Gap of a frustration-free condensate with 4 modes

N bosons with annihilators a, b, c, d have the Hamiltonian H/N, where H = B₁†B₁ + B₂†B₂ + B₃†B₃ + B₄†B₄ + B₅†B₅ + B₆†B₆ and
B₁ = a² − 2ab
B₂ = a² − 4b²
B₃ = ab − 2b²
B₄ = ac − 2bc
B₅ = ad − 2bd
B₆ = ad − 2c²
Bound the least nonzero level Δ as N → ∞.

All bounds are rounded outwards (lower ones down, upper ones up). The percentage width comes from the printed bounds.

H is a sum of positive terms hᵢⱼ, one for each pair of particles. On monomials in the creation operators it acts by differentiation, and is an integer matrix. It conserves n(c) + 2n(d). Two particles: H = [[4,−2,−8], [−4,5,−4], [−8,−2,40]] on a²,ab,b²; H = [[1,−2], [−2,4]] on ac,bc; H = [[2,−2,−4], [−2,4,0], [−2,0,8]] on ad,bd,c²; and H = 0 on any other pair. So a pair term has norm at most 41.828.

Upper bounds. A condensate φ on which every B vanishes has zero energy. Move one boson to an eigenvector of the weighted sum of ∇B∇Bᵀ/|φ|². That state is an eigenstate of H/N up to an error of order 1/√N, so each nonzero eigenvalue x is at least Δ. A search for condensates with low x gave these examples. By amplitudes a:b:c:d,
0:0:0:1 has [[2,−2,0,0], [−2,4,0,0], [0,0,0,0], [0,0,0,0]], x²(x² − 6x + 4) = 0, so Δ ≤ 3 − √5 ≤ 0.763933.
2:1:0:0 has [[21,−42,0,0], [−42,84,0,0], [0,0,0,0], [0,0,0,4]]/5, x²(5x − 4)(x − 21) = 0, so Δ ≤ 4/5.
32:16:4:1 has [[5394,−10786,−16,32], [−10786,21572,0,0], [−16,0,256,−512], [32,0,−512,1024]]/1297, x²(1682209x² − 36635062x + 34536772) = 0, so Δ ≤ 0.9876.
2:1:1:1 has [[24,−46,−4,2], [−46,92,0,0], [−4,0,16,−8], [2,0,−8,4]]/7, x²(49x² − 952x + 2392) = 0, so Δ ≤ (68 − 6√62)/7 ≤ 2.966.
2:1:2:4 has [[57,−82,−32,8], [−82,164,0,0], [−32,0,64,−16], [8,0,−16,4]]/25, x²(625x² − 7225x + 16564) = 0, so Δ ≤ 3.153.

Lower bounds. H² sums products of pair terms that coincide (≥ 0), share one particle (T) or are disjoint (R ≥ 0). If T + tR ≥ κH for n particles and some fixed t, averaging over the n-subsets of N particles gives T + tR(n − 3)/(N − 3) ≥ κH(N − 2)/(n − 2). For large N the left side is at most H², so Δ ≥ κ/(n − 2). For n = 3, κ is the least generalized eigenvalue away from the zero mode. On the classes of connected states on which H acts:
a³,a²b,ab²,b³: H = [[12,−4,−8,0], [−12,14,−8,−24], [−24,−8,50,−12], [0,−8,−4,120]], T = [[120,−36,−120,192], [−108,330,−168,−2088], [−360,−168,1050,−1404], [192,−696,−468,9624]], 7κ³ − 776κ² + 18417κ − 107640 = 0, κ = 8.942
a²c,abc,b²c: H = [[6,−4,−8], [−8,10,−8], [−8,−4,48]], T = [[34,−20,−56], [−40,98,−232], [−56,−116,688]], 7κ² − 152κ + 633 = 0, κ = (76 − √1345)/7
a²d,abd,ac²,b²d,bc²: H = [[8,−4,−4,−8,0], [−8,11,0,−8,−4], [−4,0,10,0,−4], [−8,−4,0,48,0], [0,−2,−4,0,16]], T = [[56,−30,−32,−72,32], [−60,116,40,−236,−68], [−32,20,50,32,−84], [−72,−118,32,688,8], [32,−34,−84,8,168]], 33κ⁴ − 1147κ³ + 12501κ² − 42607κ + 12349 = 0, κ = 0.3188
acd,bcd,c³: H = [[3,−4,−12], [−4,8,0], [−2,0,24]], T = [[28,−22,−204], [−22,40,24], [−34,4,384]], 2κ² − 42κ + 159 = 0, κ = (21 − √123)/2
ad²,bd²,c²d: H = [[4,−4,−4], [−4,8,0], [−4,0,8]], T = [[16,−24,−8], [−24,40,8], [−8,8,8]], κ² − 6κ + 4 = 0, κ = 3 − √5
So Δ ≥ 0.318.
For n = 4, t = 1, κ is the least generalized eigenvalue away from the zero mode. On the worst classes of connected states on which H acts:
a³d,a²bd,a²c²,ab²d,abc²,b³d,b²c²: H = [[18,−6,−4,−8,0,0,0], [−18,22,0,−12,−4,−24,0], [−6,0,16,0,−6,0,−8], [−24,−12,0,60,0,−18,−4], [0,−4,−12,0,23,0,−12], [0,−8,0,−6,0,132,0], [0,0,−8,−2,−6,0,64]], T + R = [[336,−128,−96,−208,48,288,64], [−384,722,112,−520,−140,−2448,96], [−144,56,236,64,−164,0,−224], [−624,−520,128,2242,64,−2688,−456], [144,−140,−328,64,526,96,−760], [288,−816,0,−896,32,12648,16], [96,48,−224,−228,−380,24,2416]], κ = 1.231
a²cd,abcd,ac³,b²cd,bc³: H = [[10,−6,−12,−8,0], [−12,16,0,−12,−12], [−4,0,27,0,−6], [−8,−6,0,56,0], [0,−2,−6,0,36]], T + R = [[154,−84,−324,−112,144], [−168,322,192,−576,−504], [−108,32,582,32,−348], [−112,−288,96,1520,48], [48,−84,−348,16,1080]], κ = 10.90
a²d²,abd²,ac²d,b²d²,bc²d,c⁴: H = [[12,−6,−4,−8,0,0], [−12,17,0,−12,−4,0], [−8,0,12,0,−6,−24], [−8,−6,0,56,0,0], [0,−4,−6,0,20,0], [0,0,−2,0,0,48]], T + R = [[160,−100,−56,−128,48,96], [−200,336,64,−584,−108,0], [−112,64,162,64,−160,−1200], [−128,−292,32,1520,16,0], [96,−108,−160,32,320,96], [16,0,−100,0,8,1920]], κ = 1.717
acd²,bcd²,c³d: H = [[5,−6,−12], [−6,12,0], [−4,0,24]], T + R = [[72,−68,−228], [−68,120,48], [−76,16,408]], 3κ² − 81κ + 502 = 0, κ = (81 − √537)/6
ad³,bd³,c²d²: H = [[6,−6,−4], [−6,12,0], [−6,0,8]], T + R = [[48,−72,−16], [−72,120,16], [−24,24,16]], κ² − 12κ + 16 = 0, κ = 6 − 2√5
So Δ ≥ 0.615.

Lower bounds on Δ as n grows. Knabe's version uses only the n-particle gap ε and the pair term's norm, and the other columns are κ/(n − 2):
n | largest matrix | gap ε of H ≥ | Knabe (ε − 41.828)/(n − 2) | t = 0 | t = 1 | t = 100 | seconds
3 | 5 | 8 | none | 0.318 | 0.318 | 0.318 | 0.06
4 | 7 | 9.394 | none | 0.564 | 0.615 | 0.663 | 0.08
5 | 9 | 10.34 | none | 0.644 | 0.695 | 0.726 | 0.1
7 | 15 | 12 | none | 0.697 | 0.746 | 0.763931 | 0.1
10 | 26 | 14.35 | none | 0.731 | 0.763931 | 0.763931 | 0.2
15 | 51 | 18.21 | none | 0.7548 | 0.763931 | 0.763931 | 0.3
25 | 126 | 25.88 | none | 0.763931 | 0.763931 | 0.763931 | 2

So 0.763931 ≤ Δ ≤ 0.763933, a width of under 0.001% of the upper bound. A worst state (uncertified) at n = 25, t = 100 has mean composition 2:1:2:95%, against 0:0:0:100% for the best condensate above.